33 particles with the logarithmic repulsion −ln r in a periodic 2D cell

33 identical classical particles lie in a periodic cell of area 33, which is a square. They and their images interact by v(r) = −ln r, in a uniform neutralizing background. Enclose e₀, the least value of the energy per particle e.

Bounds, including those on the frustration, are rounded outwards (lower ones down, upper ones up). Gaps come from the printed bounds.

The edges are 5.745, 5.745, and the wave exp(2πik·x) with indices (n₁ n₂) has k² = q/33, where q = n₁² + n₂². Take Ewald's split v = s + w with s = ½E₁(πr²), and let a hat denote the Fourier transform. Then e = b + ½ Σ s(r) + ½ Σ m ŵ(k). The first sum is over a particle's partners and images, averaged over particles, and the second over k ≠ 0, with m = |Σ exp(2πik·x)|²/1089. The constant is b = [−ŝ(0) − w(0)]/2 = −0.680486. Both sums are nonnegative, so e₀ ≥ −0.6805.

A Bravais lattice fits if its reciprocal basis has integer indices with determinant ±33. The best found are:
basis | q | first three r (partners) | ½ Σ s | ½ Σ m ŵ | e, at most
(5 −3) (1 6) | 34, 37 | 1.015 (2), 1.059 (2), 1.168 (2) | 0.009575 | 0.011876 | −0.65903
(5 2) (4 −5) | 29, 41 | 0.937 (2), 1.115 (2), 1.231 (2) | 0.01176 | 0.01495 | −0.65377
(1 5) (6 −3) | 26, 45 | 0.888 (2), 1.168 (2), 1.267 (2) | 0.01477 | 0.01926 | −0.6464
(4 3) (3 −6) | 25, 45 | 0.87 (2), 1.168 (2), 1.326 (2) | 0.0163 | 0.0214 | −0.6427
None of 304 numerical descents beats the first.

Following Delsarte and Yudin, move a function g(x) = Σ g_k cos(2πk·x)/33 from the first sum to the second. Both stay nonnegative if g lies below s summed over images and g_k ≥ −ŵ(k), and the bound rises by [g₀ − g(0)]/2. Linear programs find g, and Taylor bounds on boxes prove the inequality. Gaps are relative to the 0.0215 between b and the upper bound. Unused waves have g_k = 0, so their ½ Σ m ŵ is dropped, which is listed for the best trial on the same scale. The relaxed (dual) optimum can give an unused wave an impossible m ≤ −0.002, and the first with k² < 5.5 is named.
q up to | waves | lower bound | gap | dropped | violated | seconds
10 | 36 | −0.6785 | 91% | 55% | m(3 2) = −0.52 | 0.1
20 | 68 | −0.6728 | 64% | 55% | m(4 3) = −0.22 | 0.3
36 | 112 | −0.6718 | 59% | 27% | m(7 0) = −0.086 | 0.2
73 | 232 | −0.66055 | 7.1% | under 0.1% | m(7 5) = −0.19 | 0.3
109 | 348 | −0.66027 | 5.8% | under 0.1% | m(11 0) = −0.014 | 0.7
164 | 516 | −0.66026 | 5.7% | under 0.1% | – | 0.6
So −0.66026 ≤ e₀ ≤ −0.65903.

Some waves of the best certificate, with m averaged over those related by symmetry (uncertified; 0 means zero within the solvers' tolerance):
indices | number | q | k | ŵ | ŵ + g_k | m, relaxed | m, trial
(1 0) | 4 | 1 | 0.174 | 4.78 | 4.77 | 0 | 0
(1 1) | 4 | 2 | 0.246 | 2.17 | 2.16 | 0 | 0
(2 0) | 4 | 4 | 0.348 | 0.897 | 0.883 | 0 | 0
(4 2) | 8 | 20 | 0.778 | 0.0391 | 0.0232 | 0 | 0
(4 3) | 8 | 25 | 0.870 | 0.0194 | 0.00710 | 0 | 0
(5 0) | 4 | 25 | 0.870 | 0.0194 | 0.00715 | 0 | 0
(5 1) | 8 | 26 | 0.888 | 0.0170 | 0.00545 | 0 | 0
(5 2) | 8 | 29 | 0.937 | 0.0115 | 0.0021 | 0 | 0
(4 4) | 4 | 32 | 0.985 | 0.00780 | 0.00041 | 0 | 0
(5 3) | 8 | 34 | 1.015 | 0.00607 | 0 | 0.099 | 0.25
(6 0) | 4 | 36 | 1.044 | 0.00474 | 1.2×10⁻⁵ | 0 | 0
(6 1) | 8 | 37 | 1.059 | 0.00419 | 0 | 0.28 | 0.25
(6 2) | 8 | 40 | 1.101 | 0.00291 | 0 | 0.16 | 0
(5 4) | 8 | 41 | 1.115 | 0.00258 | 0 | 0.22 | 0
(6 3) | 8 | 45 | 1.168 | 0.00161 | 0.00040 | 0 | 0.25
(7 0) | 4 | 49 | 1.219 | 0.00101 | 0.00083 | 0 | 0
(5 5) | 4 | 50 | 1.231 | 0.000900 | 0.00085 | 0 | 0
(7 1) | 8 | 50 | 1.231 | 0.000900 | 0.00090 | 0 | 0
(6 4) | 8 | 52 | 1.255 | 0.000715 | 0.00099 | 0 | 0
(7 2) | 8 | 53 | 1.267 | 0.000638 | 0.0010 | 0 | 0
Over all waves, and from unrounded values, the trial's ½ Σ (ŵ + g_k) m is 39% of the gap, with 33% from (6 3), and its pairs' s − g is the rest.

The infinite triangular crystal has e = −0.660559. This cell provably frustrates it, by between 0.00029 and 0.0016 per particle.